Order of two Bloch levels at M in a hexagonal lattice with space group P6₃

A particle in the infinite continuum has H = −∇² + V, with

V = −0.8 C₁ + 0.6 C₂ + 0.6 C₃
C₁ = [sin x − sin y − sin(x − y)] sin z
C₂ = [sin x − sin y − sin(x − y)] cos z
C₃ = [sin(2x − y) − sin(x − 2y) − sin(x + y)] sin z

The coordinates are the phases bᵢ·r of the cell's reciprocal basis, so ∇² = ∂x² + ∂x∂y + ∂y² + 0.5∂z², with energies in units of ħ²b₁²/2m. Reciprocal vectors G = (h, j, l) have integer entries, and |G|² = h² + hj + j² + 0.5l².

At Bloch vector k = (1/2, 0, 0), sector A is even under (x, y, z) → (−x, −y, z + π). Sector B is odd under (−x, −y, z + π). Bound their lowest levels, E_A and E_B, and Δ = E_B − E_A.

Bounds and percentage ranges are rounded outwards (lower limits down, upper ones up), and each term in a sum's upper bound is rounded up. Percentages, and bounds on Δ for this V, come from the printed numbers.

Term by term V ≥ −(0.8×3 + 0.6×3 + 0.6×3) = −6, and subdividing the cell proves V ≥ v = −2.6.

Sector A has symmetrized waves of kinetic energy 0.25, 0.75, 0.75, …, of which 13 are needed.

function | kinetic energy t | mean square
f₁ = cos(x/2) | 0.25 | 1/2
f₂ = sin(x/2) sin z | 0.75 | 1/4
f₃ = sin(x/2) cos z | 0.75 | 1/4
f₄ = sin(3x/2 − y) sin z | 2.25 | 1/4
f₅ = sin(3x/2 − y) cos z | 2.25 | 1/4
f₆ = sin(x/2 + y) sin z | 2.25 | 1/4
f₇ = sin(x/2 + y) cos z | 2.25 | 1/4
f₈ = sin(3x/2) sin z | 2.75 | 1/4
f₉ = sin(3x/2) cos z | 2.75 | 1/4
f₁₀ = sin(3x/2 − 2y) sin z | 3.75 | 1/4
f₁₁ = sin(x/2 − 2y) sin z | 3.75 | 1/4
f₁₂ = sin(5x/2 − y) sin z | 5.25 | 1/4
f₁₃ = sin(3x/2 + y) sin z | 5.25 | 1/4

C₁f₁ = (1/2) f₂ − (1/2) f₄ − (1/2) f₆ + (1/2) f₈
C₂f₁ = (1/2) f₃ − (1/2) f₅ − (1/2) f₇ + (1/2) f₉
C₃f₁ = (1/2) f₄ − (1/2) f₆ − (1/2) f₁₀ − (1/2) f₁₁ + (1/2) f₁₂ − (1/2) f₁₃
Vf₁ = −0.4 f₂ + 0.3 f₃ + 0.7 f₄ − 0.3 f₅ + 0.1 f₆ − 0.3 f₇ − 0.4 f₈ + 0.3 f₉ − 0.3 f₁₀ − 0.3 f₁₁ + 0.3 f₁₂ − 0.3 f₁₃

So f₁ has energy θ = 0.25, and squared couplings (after normalization) w₂ = 0.4²/2 = 0.08, w₃ = 0.3²/2 = 0.045, w₄ = 0.7²/2 = 0.245, w₅ = 0.3²/2 = 0.045, w₆ = 0.1²/2 = 0.005, w₇ = 0.3²/2 = 0.045, w₈ = 0.4²/2 = 0.08, w₉ = 0.3²/2 = 0.045, w₁₀ = 0.3²/2 = 0.045, w₁₁ = 0.3²/2 = 0.045, w₁₂ = 0.3²/2 = 0.045 and w₁₃ = 0.3²/2 = 0.045. W = V − v is nonnegative with mean 2.6 in f₁, so Cauchy–Schwarz gives W ≥ |Wf₁⟩⟨Wf₁|/⟨f₁, Wf₁⟩ (Aronszajn). This rank-one term lifts the lowest level of −∇² + v from −2.35 to at least E, for any E between that and the next level, −1.85, at which Σ w/(t + v − E) ≤ 2.6²/(E + 2.35) − 2.6. At E = −1.87 the left side is 0.125/0.02 + 0.34/1.52 + 0.125/2.02 + 0.09/3.02 + 0.09/4.52 ≤ 6.250 + 0.224 + 0.062 + 0.030 + 0.020 = 6.586 and the right is at least 11.483, so E_A ≥ −1.87. V averages 0 in f₂, so f₁ + u f₂ has energy (0.25 − 0.4 u + 0.375 u²)/(1 + 0.5 u²), and u = 0.64 gives E_A ≤ 0.13.

Sector B starts at t = 0.25, 0.75, 0.75, …, of which 15 are needed.

function | t | mean square
g₁ = sin(x/2) | 0.25 | 1/2
g₂ = cos(x/2) cos z | 0.75 | 1/4
g₃ = cos(x/2) sin z | 0.75 | 1/4
g₄ = cos(x/2 − y) cos z | 1.25 | 1/4
g₅ = cos(x/2 − y) sin z | 1.25 | 1/4
g₆ = cos(3x/2 − y) cos z | 2.25 | 1/4
g₇ = cos(3x/2 − y) sin z | 2.25 | 1/4
g₈ = cos(x/2 + y) cos z | 2.25 | 1/4
g₉ = cos(x/2 + y) sin z | 2.25 | 1/4
g₁₀ = cos(3x/2) cos z | 2.75 | 1/4
g₁₁ = cos(3x/2) sin z | 2.75 | 1/4
g₁₂ = cos(3x/2 − 2y) sin z | 3.75 | 1/4
g₁₃ = cos(x/2 − 2y) sin z | 3.75 | 1/4
g₁₄ = cos(5x/2 − y) sin z | 5.25 | 1/4
g₁₅ = cos(3x/2 + y) sin z | 5.25 | 1/4

C₁g₁ = (1/2) g₃ − g₅ + (1/2) g₇ + (1/2) g₉ − (1/2) g₁₁
C₂g₁ = (1/2) g₂ − g₄ + (1/2) g₆ + (1/2) g₈ − (1/2) g₁₀
C₃g₁ = (1/2) g₇ − (1/2) g₉ + (1/2) g₁₂ − (1/2) g₁₃ − (1/2) g₁₄ + (1/2) g₁₅
Vg₁ = 0.3 g₂ − 0.4 g₃ − 0.6 g₄ + 0.8 g₅ + 0.3 g₆ − 0.1 g₇ + 0.3 g₈ − 0.7 g₉ − 0.3 g₁₀ + 0.4 g₁₁ + 0.3 g₁₂ − 0.3 g₁₃ − 0.3 g₁₄ + 0.3 g₁₅

Here θ = 0.25, and w₂ = 0.3²/2 = 0.045, w₃ = 0.4²/2 = 0.08, w₄ = 0.6²/2 = 0.18, w₅ = 0.8²/2 = 0.32, w₆ = 0.3²/2 = 0.045, w₇ = 0.1²/2 = 0.005, w₈ = 0.3²/2 = 0.045, w₉ = 0.7²/2 = 0.245, w₁₀ = 0.3²/2 = 0.045, w₁₁ = 0.4²/2 = 0.08, w₁₂ = 0.3²/2 = 0.045, w₁₃ = 0.3²/2 = 0.045, w₁₄ = 0.3²/2 = 0.045 and w₁₅ = 0.3²/2 = 0.045. Now W has mean 2.6, and E = −1.87 lies between −2.35 and −1.85. The sum is 0.125/0.02 + 0.5/0.52 + 0.34/1.52 + 0.125/2.02 + 0.09/3.02 + 0.09/4.52 ≤ 6.250 + 0.962 + 0.224 + 0.062 + 0.030 + 0.020 = 7.548, against 2.6²/0.48 − 2.6 ≥ 11.483, so E_B ≥ −1.87. V averages 0 in g₅, so g₁ + u g₅ has energy (0.25 + 0.8 u + 0.625 u²)/(1 + 0.5 u²), and u = −0.64 gives E_B ≤ 0.00.

So far −2 ≤ Δ ≤ 1.87, which leaves the order open. Now let P project on a sector's n functions of least kinetic energy, listed above or not. Ritz's upper bound ignores the rest. Schur's lower bound keeps the couplings to them, but lowers V to −2.6 among them. Aronszajn's lowers W = V + 2.6 ≥ 0 to WP(PWP)⁻¹PW, and also bounds the second level, which Temple's inequality needs.

sector | n | Ritz (upper) | Schur | Aronszajn | Temple | (upper − best lower)/splitting | time
A | 1 | 0.25 | −1.92 | −1.87 | no bound | 5943% | 4 ms
A | 4 | −0.13 | −1.40 | −1.36 | no bound | 3448% | 4 ms
A | 15 | −0.37 | −0.76 | −0.67 | −3.47 | 841% | 6 ms
A | 35 | −0.499 | −0.547 | −0.542 | −0.788 | 121% | 11 ms
A | 77 | −0.5258 | −0.5292 | −0.5290 | −0.5638 | 9.0% | 25 ms
A | 170 | −0.52824 | −0.52839 | −0.52839 | −0.53100 | 0.42% | 0.1 s
A | 228 | −0.528346 | −0.528365 | −0.528365 | −0.528799 | 0.053% | 0.2 s
B | 1 | 0.25 | −1.97 | −1.87 | no bound | 5943% | 4 ms
B | 4 | 0.07 | −1.70 | −1.47 | no bound | 4317% | 4 ms
B | 15 | −0.42 | −0.78 | −0.70 | −2.03 | 785% | 6 ms
B | 35 | −0.529 | −0.585 | −0.580 | −0.769 | 143% | 11 ms
B | 77 | −0.5608 | −0.5651 | −0.5649 | −0.5948 | 11% | 24 ms
B | 170 | −0.56394 | −0.56406 | −0.56405 | −0.56555 | 0.31% | 92 ms
B | 228 | −0.564013 | −0.564038 | −0.564038 | −0.564438 | 0.070% | 0.2 s

Hence −0.035692 ≤ Δ ≤ −0.035648, and B is lower. The table's percentages take the splitting as 0.03567. Among all the levels at this k (uncertified), E_A is band 2 and E_B is band 1.

First-order perturbation theory gives Δ = 0, missing the splitting. Second order gives 0.25 − 0.125/0.5 − 0.34/2 − 0.125/2.5 − 0.09/3.5 − 0.09/5 ≈ −0.2637 for A, which is provably too high, by 741% to 743% of |Δ|. For B it gives 0.25 − 0.125/0.5 − 0.5/1 − 0.34/2 − 0.125/2.5 − 0.09/3.5 − 0.09/5 ≈ −0.7637, which is provably too low, by 559% to 561% of |Δ|.

With λV in place of V, the two unrounded second-order sums predict Δ ≈ −0.5 λ².

λ | predicted | certified Δ
−1 | −0.500 | [−0.0357, −0.0356]
0.25 | −0.0313 | [−0.0269, −0.0268]
0.5 | −0.125 | [−0.0601, −0.0600]
1 | −0.500 | [−0.0357, −0.0356]
2 | −2.00 | [−0.0070, −0.0059]
4 | −8.00 | [−0.010, 0.009]